Three electrons on a ring with two barriers

Three electrons (ħ = m = 1) move in the continuum on a ring of circumference 12, with −6 ≤ x ≤ 6, in the potential v(x) = 2χ[−3.5, −2.5] + 0.5χ[2.75, 3.25], where χ is 1 on its interval and 0 elsewhere. They have the softened Coulomb repulsion w(r) = 0.5/√(r² + 0.25) along the chord r = (12/π)|sin(πΔx/12)|. E is the lowest doublet without flux. What does a flux Φ of half a quantum do?

Bounds, including those on w and one-electron levels, are rounded outwards (lower ones down, upper ones up). Gaps come from the printed numbers.

The lowest one-electron levels are:
Φ | orbital | free wavenumber | energy to first order in v | certified at least
0 | 1 | 0 | 0 + 0.188 | 0.063
0 | 2, 3 | ±(1/6)π | 0.137 + 0.188 ± 0.180 | 0.142, 0.329
0 | 4, 5 | ±(1/3)π | 0.548 + 0.187 ± 0.158 | 0.571, 0.838
½ | 1, 2 | ±(1/12)π | 0.034 + 0.188 ± 0.144 | 0.068, 0.130
½ | 3, 4 | ±(1/4)π | 0.308 + 0.188 ± 0.130 | 0.361, 0.515
Dropping w gives E ≥ 2 × 0.063 + 0.142 = 0.268, and w ≥ w(12/π) ≥ 0.129 for each of three pairs raises that to 0.655.

A preliminary trial state gives E ≤ 0.97. Bazley's inequality w ≥ P[P(w + c)⁻¹P]⁻¹P − c holds for any projection P and shift c > 0. If P keeps the orbital products with energy under the cutoff 0.97 + 3c, all others stay at or above 0.97, and a finite matrix gives the bound. Projected singly, the pairs in the orbitals (1,1,2), even or odd under exchange, would trade means for harmonic means:
pair | number | ⟨w⟩ | 1/⟨1/(w + 0.02)⟩ − 0.02
(1,1) even | 1 | 0.316 | 0.219
(1,2) odd | 1.5 | 0.299 − 0.142 ≈ 0.157 | 0.149
(1,2) even | 0.5 | 0.299 + 0.142 ≈ 0.441 | 0.319
First order is about 0.268 + 0.316 + 1.5 × 0.157 + 0.5 × 0.441 ≈ 1.040. The cutoff 1.03 keeps 15 doublets and gives 0.930. The best trial state's main configurations in the first eight orbitals have these uncertified weights.
orbitals | energy | in that matrix's lowest state | in the best trial state
(1,1,2) | 2 × 0.063 + 0.142 = 0.268 | 0.9313 | 0.8801
(1,2,3) | 0.063 + 0.142 + 0.329 = 0.534 | 0.0321 | 0.0373
(2,3,3) | 0.142 + 2 × 0.329 = 0.800 | 0.0191 | 0.0324
(1,3,4) | 0.063 + 0.329 + 0.571 = 0.963 | 0.0097 | 0.0136
(1,1,4) | 2 × 0.063 + 0.571 = 0.697 | 0.0069 | 0.0134
(1,2,5) | 0.063 + 0.142 + 0.838 = 1.043 | left out | 0.0112
(2,4,4) | 0.142 + 2 × 0.571 = 1.284 | left out | 0.0041
all others | – | 0.0009 | 0.0079

Rayleigh–Ritz gives upper bounds, and gaps are relative to w's effect, 0.698.
c | cutoff | states | lower | upper | gap | time
0.02 | 1.03 | 15 | 0.930 | 0.990 | 8.6% | 60 ms
0.2 | 1.57 | 37 | 0.953 | 0.972 | 2.7% | 60 ms
0.7 | 3.07 | 117 | 0.9627 | 0.9668 | 0.59% | 80 ms
1.5 | 5.47 | 306 | 0.96493 | 0.96592 | 0.14% | 0.12 s
3 | 9.97 | 799 | 0.96550 | 0.96574 | 0.034% | 0.66 s
So 0.96550 ≤ E ≤ 0.96574. The trial state has ⟨Σw⟩ ≈ 0.630 and largest natural occupations 1.861, 0.988, 0.118, 0.024.

The same method encloses the other states.
state | bound without w | main orbitals and weight | lower | upper | minus E
lowest quartet at Φ = 0 | 0.534 | (1,2,3), 99% | 1.072440 | 1.072476 | [0.106700, 0.106976]
lowest doublet at Φ = ½ | 0.266 | (1,1,2), 87% | 0.96143 | 0.96166 | [−0.00431, −0.00384]
lowest quartet at Φ = ½ | 0.559 | (1,2,3), 99% | 1.096280 | 1.096309 | [0.130540, 0.130809]
The flux lowers the ground state by between 0.00384 and 0.00431. The ground state is a doublet at both fluxes.

Other repulsions give:
w | ground state at Φ = 0 | at Φ = ½ | shift
0.05/√(r² + 0.25) | doublet [0.34677, 0.34681] | doublet [0.34417, 0.34421] | [−0.00264, −0.00256]
0.125/√(r² + 0.25) | doublet [0.45804, 0.45816] | doublet [0.45550, 0.45563] | [−0.00266, −0.00241]
0.25/√(r² + 0.25) | doublet [0.63559, 0.63589] | doublet [0.63283, 0.63314] | [−0.00306, −0.00245]
0.75/√(r² + 0.25) | doublet [1.26875, 1.26930] | doublet [1.26296, 1.26356] | [−0.00634, −0.00519]